Temple and Lehmann bounds for a string-breaking potential for bottom–charm mesons in the s wave

In the continuum in three dimensions, H = −0.4∇² + V(r), in GeV and GeV⁻¹, for a reduced mass of 1.25, with V(r) = −0.5/r + 4(1 − e^(−0.05r)). Bound the lowest level E with ℓ = 0, using N-term polynomials in r times r e^(−r) or in r² times r e^(−0.3r²) as reduced radial functions. Errors are relative to the binding energy below V(∞) = 4.

Bounds are rounded outwards (lower ones down, upper ones up), and Temple's parameter ρ is rounded down. Errors and the gap come from the printed numbers.

Temple's bound, E ≥ ⟨H⟩ − σ²/(ρ − ⟨H⟩) with σ² = ⟨H²⟩ − ⟨H⟩², follows from (H − E)(H − ρ) ≥ 0. It needs a ρ above ⟨H⟩ and no higher than the rest of this sector's spectrum. Interval arithmetic shows V ≥ 0.8327 − 1.416/r. That Coulomb potential, a constant plus 0.4[−b/r] with b = 3.54, adds 0.4[−b²/(2n + 2)²] to that constant for n nodes. It therefore has its second level at 0.8327 + 0.4[−(3.54/4)²] ≈ 0.5194, so take ρ = 0.51. For reference, node counting gives 0.17464296 < E < 0.17464298. The tables give the N-term Ritz upper bound, that state's variance and Temple bound, and Lehmann's lower bound. Brackets give errors from the middle of the node count's interval.

For u = r e^(−r), Hu/u = 0.3/r + 3.6 − 4e^(−0.05r). ⟨1/r⟩ = 1 and ⟨e^(−0.05r)⟩ = 64000/68921 ≈ 0.9285994, so ⟨H⟩ ≈ 0.185602. The square is 0.09/r² + 2.16/r + 12.96 − 2.4e^(−0.05r)/r − 28.8e^(−0.05r) + 16e^(−0.1r), so ⟨H²⟩ ≈ 0.180000 + 2.160000 + 12.960000 − 2.284355 − 26.743663 + 13.821402 ≈ 0.093384 and σ² ≈ 0.05894. Temple subtracts 0.05894/0.3244 ≈ 0.1817.
With u normalized and ru added, the matrices of 1, H and H² are S ≈ [[1, 1.5], [1.5, 3]], H ≈ [[0.185602, 0.264296], [0.264296, 1.04375]] and G ≈ [[0.093384, −0.0965591], [−0.0965591, 0.958733]]. From the unrounded entries, Ritz's equation is λ² − 1.07689λ + 0.165160 ≈ 0. Lehmann's bound, the best Temple bound in the span, is the root below ρ of det(G − ρH − λ(H − ρS)), here λ² − 3.97337λ + 0.581568 ≈ 0.
N | Ritz | its σ² | its Temple bound | Lehmann
1 | 0.1857 (0.29%) | 0.05894 | 0.003 (4.5%) | 0.003 (4.5%)
2 | 0.1853 (0.28%) | 0.0475 | 0.03 (3.8%) | 0.152 (0.59%)
3 | 0.17564 (0.026%) | 0.00196 | 0.1697 (0.13%) | 0.1726 (0.053%)
4 | 0.174716 (0.0019%) | 0.001277 | 0.1709 (0.098%) | 0.17377 (0.023%)
6 | 0.1746518 (0.00023%) | 0.0000587 | 0.17447 (0.0045%) | 0.174599 (0.0011%)
8 | 0.17464326 (7.6×10⁻⁶%) | 8.29×10⁻⁶ | 0.174618 (0.00065%) | 0.1746389 (0.00011%)
At N = 8 (80 ms), the Ritz state's innermost 1% of probability carries 86% of σ², and its outermost 1% carries 2%. The node count's ρ = 0.725 would take Lehmann's bound to 0.1746412 (0.000046%).

For u = r e^(−0.3r²), Hu/u = −0.5/r + 4.72 − 0.144r² − 4e^(−0.05r). ⟨1/r⟩ = 0.4√15/√π ≈ 0.874039, ⟨r²⟩ = 5/2 = 2.5 and ⟨e^(−0.05r)⟩ ≈ 0.930190, so ⟨H⟩ ≈ 0.202221. The square is 0.25/r² − 4.72/r + 22.2784 + 0.144r − 1.35936r² + 0.020736r⁴ + 4e^(−0.05r)/r − 37.76e^(−0.05r) + 1.152r²e^(−0.05r) + 16e^(−0.1r), so ⟨H²⟩ ≈ 0.300000 − 4.125463 + 22.278400 + 0.209769 − 3.398400 + 0.216000 + 3.303235 − 35.123972 + 2.614743 + 13.856945 ≈ 0.131257 and σ² ≈ 0.09036. Temple subtracts 0.09036/0.3078 ≈ 0.2936.
Adding r²u gives S ≈ [[1, 2.5], [2.5, 10.4167]], H ≈ [[0.202221, 0.492667], [0.492667, 4.88709]] and G ≈ [[0.131257, 0.190483], [0.190483, 4.09398]]. From the unrounded entries, Ritz's equation is λ² − 1.08725λ + 0.178932 ≈ 0. Lehmann's is λ² − 1.24708λ − 0.0859458 ≈ 0.
N | Ritz | its σ² | its Temple bound | Lehmann
1 | 0.203 (0.74%) | 0.0904 | −0.10 (7.2%) | −0.10 (7.2%)
2 | 0.203 (0.74%) | 0.0892 | −0.09 (6.9%) | −0.07 (6.4%)
3 | 0.1847 (0.26%) | 0.0745 | −0.05 (5.9%) | 0.009 (4.3%)
4 | 0.1834 (0.23%) | 0.0743 | −0.05 (5.9%) | 0.01 (4.3%)
6 | 0.1795 (0.13%) | 0.0675 | −0.03 (5.3%) | 0.02 (4.0%)
8 | 0.1779 (0.085%) | 0.0626 | −0.02 (5.1%) | 0.03 (3.8%)
At N = 8 (1.2 s), the Ritz state's innermost 1% of probability carries 83% of σ², and its outermost 1% carries 1%.

With ρ = 0.51, the tables give at best 0.1746389 ≤ E ≤ 0.17464326, a gap of 0.00011%.